Density-matrix bounds for H₂BSiH₂⁻ as it twists about B–Si, (4e, 4o)

The model geometry is planar C2v, with these bond lengths in Å: B–Si 1.87; B–H1, B–H2 1.22; Si–H3, Si–H4 1.51. Angles: H1–B–Si 121°, H3–Si–B 127°. From there the two halves turn rigidly about B–Si, until the dihedral H1–B–Si–H3 is θ = 0°, 20°, 40°, 55°, 70°, 80° and 90°. At each point H is the Coulomb Hamiltonian of 4 electrons in the 4 natural orbitals of a ¹A CASSCF/cc-pVDZ solution, with 10 inner orbitals (6 a, 4 b) kept full. This finite model is defined by its integrals in double precision, and its lower bounds say nothing about the continuum.

Orbitals at 0° (C2 labels; main atomic weights):
1 (a): σ(B–Si); B 2p 34%, Si 3p 31%, Si 3s 19%
2 (b): π(B–Si); Si 3p 64%, B 2p 35%
3 (b): π*(B–Si); B 2p 62%, Si 3p 36%
4 (a): σ*(B–Si); Si 3s 34%, B 2p 22%, B 2s 20%

E(θ) is H's lowest singlet eigenvalue, in millihartree (mEh) from −315.881 hartree. The correlation energy will mean its depth below the restricted Hartree–Fock solution of H that is reached from Φ, the closed-shell determinant of these orbitals with most weight in that state. How do the lower bounds hold up along this path, and do MP2 or coupled cluster fall below them?

Energy bounds are rounded outwards (lower ones down, upper ones up), and MP2, CCSD and CCSD(T) energies towards E. The bounds' gaps, and the percentages that follow, come from the printed numbers, and are rounded up where marked ≤.

⟨H⟩ is linear in the one- and two-electron density matrices (the moments), so its minimum under conditions that every state obeys is a lower bound, here certified in interval arithmetic. The minimizing moments are called the optimum. With annihilators a, occupations n = a†a and their total N, ⟨B†B⟩ ≥ 0 for any linear combination B of monomials aa (D), a†a† (Q) or a†a (G). For aaa (T1) or a†aa (T2), the three-electron terms cancel in ⟨B†B + BB†⟩ ≥ 0. The moments are spin-invariant, and obey the sum rules ⟨X(N − 4)⟩ = ⟨XS_z⟩ = 0 for X = 1 or a†a.

Full CI gives the trial state Ψ (¹A), which is numerically exact, so the gaps below are the lower bounds' own slack.
θ | natural occupations | weight of Φ | correlation energy | E ≤
0° | 1.97 1.93 0.07 0.03 | 0.95 | 36.5 | −37.503
20° | 1.97 1.92 0.08 0.03 | 0.95 | 36.9 | −32.753
40° | 1.97 1.90 0.09 0.03 | 0.94 | 38.1 | −18.857
55° | 1.97 1.87 0.13 0.03 | 0.92 | 40.1 | −3.204
70° | 1.97 1.75 0.25 0.03 | 0.86 | 45.0 | 15.107
80° | 1.97 1.49 0.51 0.03 | 0.73 | 53.8 | 25.927
90° | 1.97 1.00 1.00 0.03 | 0.49 | 74.4 | 30.578

Lower bounds, with each gap as a share of the correlation energy:
θ | DQ | DQG | DQG+T1 | DQG+T1+T2
0° | −107.5 (192%) | −38.771 (3.5%) | −37.783 (0.77%) | −37.513 (0.027%)
20° | −102.0 (188%) | −34.042 (3.5%) | −33.022 (0.73%) | −32.762 (0.024%)
40° | −85.3 (174%) | −20.208 (3.5%) | −19.086 (0.60%) | −18.865 (0.021%)
55° | −63.9 (151%) | −4.593 (3.5%) | −3.373 (0.42%) | −3.208 (0.010%)
70° | −34.8 (111%) | 13.884 (2.7%) | 15.000 (0.24%) | 15.105 (≤ 0.0045%)
80° | −12.5 (71%) | 24.590 (2.5%) | 25.873 (0.10%) | 25.926 (≤ 0.0019%)
90° | −0.5 (42%) | 29.682 (1.2%) | 30.577 (≤ 0.0014%) | 30.577 (≤ 0.0014%)
mean seconds | 0.02 | 0.03 | 0.04 | 0.09

Next is the DQG optimum, uncertified. An eigenvalue is the least value of a condition's mean square over B with coefficients of norm 1 (– if above −10⁻⁵).
θ | DQG gap | largest difference from Ψ's occupations | T1 eigenvalue | T2 eigenvalue | gap closed by T1
0° | 1.268 | 0.0039 | −0.0056 | −0.0081 | 78%
20° | 1.289 | 0.0040 | −0.0056 | −0.0082 | 79%
40° | 1.351 | 0.0040 | −0.0057 | −0.0089 | 83%
55° | 1.389 | 0.0035 | −0.0049 | −0.0080 | 88%
70° | 1.223 | 0.0058 | −0.0026 | −0.0042 | 91%
80° | 1.337 | 0.0056 | −0.0029 | −0.0047 | 96%
90° | 0.896 | 0.0013 | −0.0029 | −0.0045 | 99.9%

At 0°, Ψ has the leading weights |2200⟩ 0.950, |2020⟩ 0.028, |1111⟩ 0.014 (digits are occupations of that point's natural orbitals, in order). The DQG optimum violates T1, for example on orbitals 1 [σ(B–Si)], 2 [π(B–Si)], 3 [π*(B–Si)] and 4 [σ*(B–Si)]. Take B₁ = a₃↓a₂↑a₁↑ and B₂ = a₄↑a₁↓a₁↑ (braces are anticommutators).
rounded mean of | Ψ | DQG
{B₁†, B₁} = n₁↑n₂↑n₃↓ + (1−n₁↑)(1−n₂↑)(1−n₃↓) = 1 − n₁↑ − n₂↑ − n₃↓ + n₁↑n₂↑ + n₁↑n₃↓ + n₂↑n₃↓ | 0.0025 | 0.0012
{B₂†, B₂} = n₁↑n₁↓n₄↑ + (1−n₁↑)(1−n₁↓)(1−n₄↑) | 0.0018 | −0.0006
{B₁†, B₂} = [n₁↑ + (1−n₁↑)]a†₂↑a†₃↓a₄↑a₁↓ = a†₂↑a†₃↓a₄↑a₁↓ | 0.0020 | 0.0030
The last column's −0.0006 for B₂ is already impossible, and the cross term makes it worse. For B = B₁ − B₂, ⟨B†B + BB†⟩ = 0.0012 − 0.0006 − 2×0.0030 = −0.0054, against 0.0003 in Ψ. Alone, this 2×2 block gives E ≥ −38.339, closing 34% of the gap.

At 55°, where the DQG gap is largest in mEh, Ψ has the leading weights |2200⟩ 0.920, |2020⟩ 0.056, |1111⟩ 0.015. The DQG optimum violates T1, for example on orbitals 1 [σ(B–Si)], 2 [π(B–Si)], 3 [π*(B–Si)] and 4 [σ*(B–Si)]. Take B₁ = a₄↑a₁↓a₁↑ and B₂ = a₃↓a₂↑a₁↑.
rounded mean of | Ψ | DQG
{B₁†, B₁} = n₁↑n₁↓n₄↑ + (1−n₁↑)(1−n₁↓)(1−n₄↑) = 1 − n₁↑ − n₁↓ − n₄↑ + n₁↑n₁↓ + n₁↑n₄↑ + n₁↓n₄↑ | 0.0021 | −0.0004
{B₂†, B₂} = n₁↑n₂↑n₃↓ + (1−n₁↑)(1−n₂↑)(1−n₃↓) | 0.0012 | −0.0006
{B₁†, B₂} = [n₁↑ + (1−n₁↑)]a†₁↓a†₄↑a₃↓a₂↑ = a†₁↓a†₄↑a₃↓a₂↑ | 0.0015 | 0.0022
The last column's −0.0006 for B₂ is already impossible, and the cross term makes it worse. For B = B₁ − B₂, ⟨B†B + BB†⟩ = −0.0004 − 0.0006 − 2×0.0022 = −0.0054, against 0.0003 in Ψ. Alone, this 2×2 block gives E ≥ −4.022, closing 41% of the gap.

At 90°, Ψ has the leading weights |2200⟩ 0.490, |2020⟩ 0.490, |1111⟩ 0.016. The DQG optimum violates T1, for example on orbitals 1 [σ(B–Si)], 2, 3 [nonbonding] and 4 [σ*(B–Si)]. Take B₁ = a₂↑a₁↓a₁↑, B₂ = a₄↓a₄↑a₂↑ and B₃ = a₄↑a₃↓a₁↑.
rounded mean of | Ψ | DQG
{B₁†, B₁} = n₁↑n₁↓n₂↑ + (1−n₁↑)(1−n₁↓)(1−n₂↑) = 1 − n₁↑ − n₁↓ − n₂↑ + n₁↑n₁↓ + n₁↑n₂↑ + n₁↓n₂↑ | 0.4920 | 0.4945
{B₂†, B₂} = n₂↑n₄↑n₄↓ + (1−n₂↑)(1−n₄↑)(1−n₄↓) | 0.4920 | 0.4945
{B₃†, B₃} = n₁↑n₃↓n₄↑ + (1−n₁↑)(1−n₃↓)(1−n₄↑) | 0.0107 | 0.0073
{B₁†, B₂} = [n₂↑ + (1−n₂↑)]a†₁↑a†₁↓a₄↓a₄↑ = a†₁↑a†₁↓a₄↓a₄↑ | −0.0693 | −0.0838
{B₁†, B₃} = [n₁↑ + (1−n₁↑)]a†₁↓a†₂↑a₄↑a₃↓ = a†₁↓a†₂↑a₄↑a₃↓ | −0.0547 | −0.0518
{B₂†, B₃} = −[n₄↑ + (1−n₄↑)]a†₂↑a†₄↓a₃↓a₁↑ = −a†₂↑a†₄↓a₃↓a₁↑ | 0.0547 | 0.0518
For B = B₁ − B₂ + 9B₃, the last column gives ⟨B†B + BB†⟩ = 0.4945 + 0.4945 + 81×0.0073 + 2×0.0838 − 18×0.0518 − 18×0.0518 = −0.1169, against 0.0201 in Ψ. Alone, this 3×3 block gives E ≥ 30.127, closing 50% of the gap.

MP2, CCSD (iterated from the CISD amplitudes) and CCSD(T) are floating-point values for the same H, on the restricted Hartree–Fock solution that Φ relaxes to. A value below a lower bound is marked with the first rung that shows it. Unmarked values lie above E.
θ | HOMO–LUMO gap (hartree) | MP2 | CCSD | CCSD(T)
0° | 0.42 | −25.9 | −37.16 | −37.329
20° | 0.41 | −20.8 | −32.39 | −32.574
40° | 0.38 | −5.5 | −18.46 | −18.666
55° | 0.34 | 12.8 | −2.74 | −3.008
70° | 0.29 | 37.5 | 15.66 | 15.196
80° | 0.25 | 58.7 | 26.36 | 25.38 < DQG+T1
90° | 0.22 | 84.6 | 29.82 < DQG+T1 | 25.2 < DQG
CCSD(T) is below this H's exact energy at 80° and 90°, at 90° by at least 30.577 − 25.2 = 5.377 mEh (7.2% of the correlation energy). CCSD is below this H's exact energy at 90°, by at least 30.577 − 29.82 = 0.757 mEh (1.0% of the correlation energy).

One point's lower bound and another's upper bound enclose E(90°) − E(0°), which the trial energies put at 68.081.
conditions | at least | at most | width over that
DQG | 29.682 − (−37.503) = 67.185 | 30.578 − (−38.771) = 69.349 | 3.2%
DQG+T1 | 30.577 − (−37.503) = 68.08 | 30.578 − (−37.783) = 68.361 | 0.41%
DQG+T1+T2 | 30.577 − (−37.503) = 68.08 | 30.578 − (−37.513) = 68.091 | 0.016%
DQG proves that 0° is the lowest of these points in this orbital space, whereas DQ cannot rule out 20°, 40° or 55°.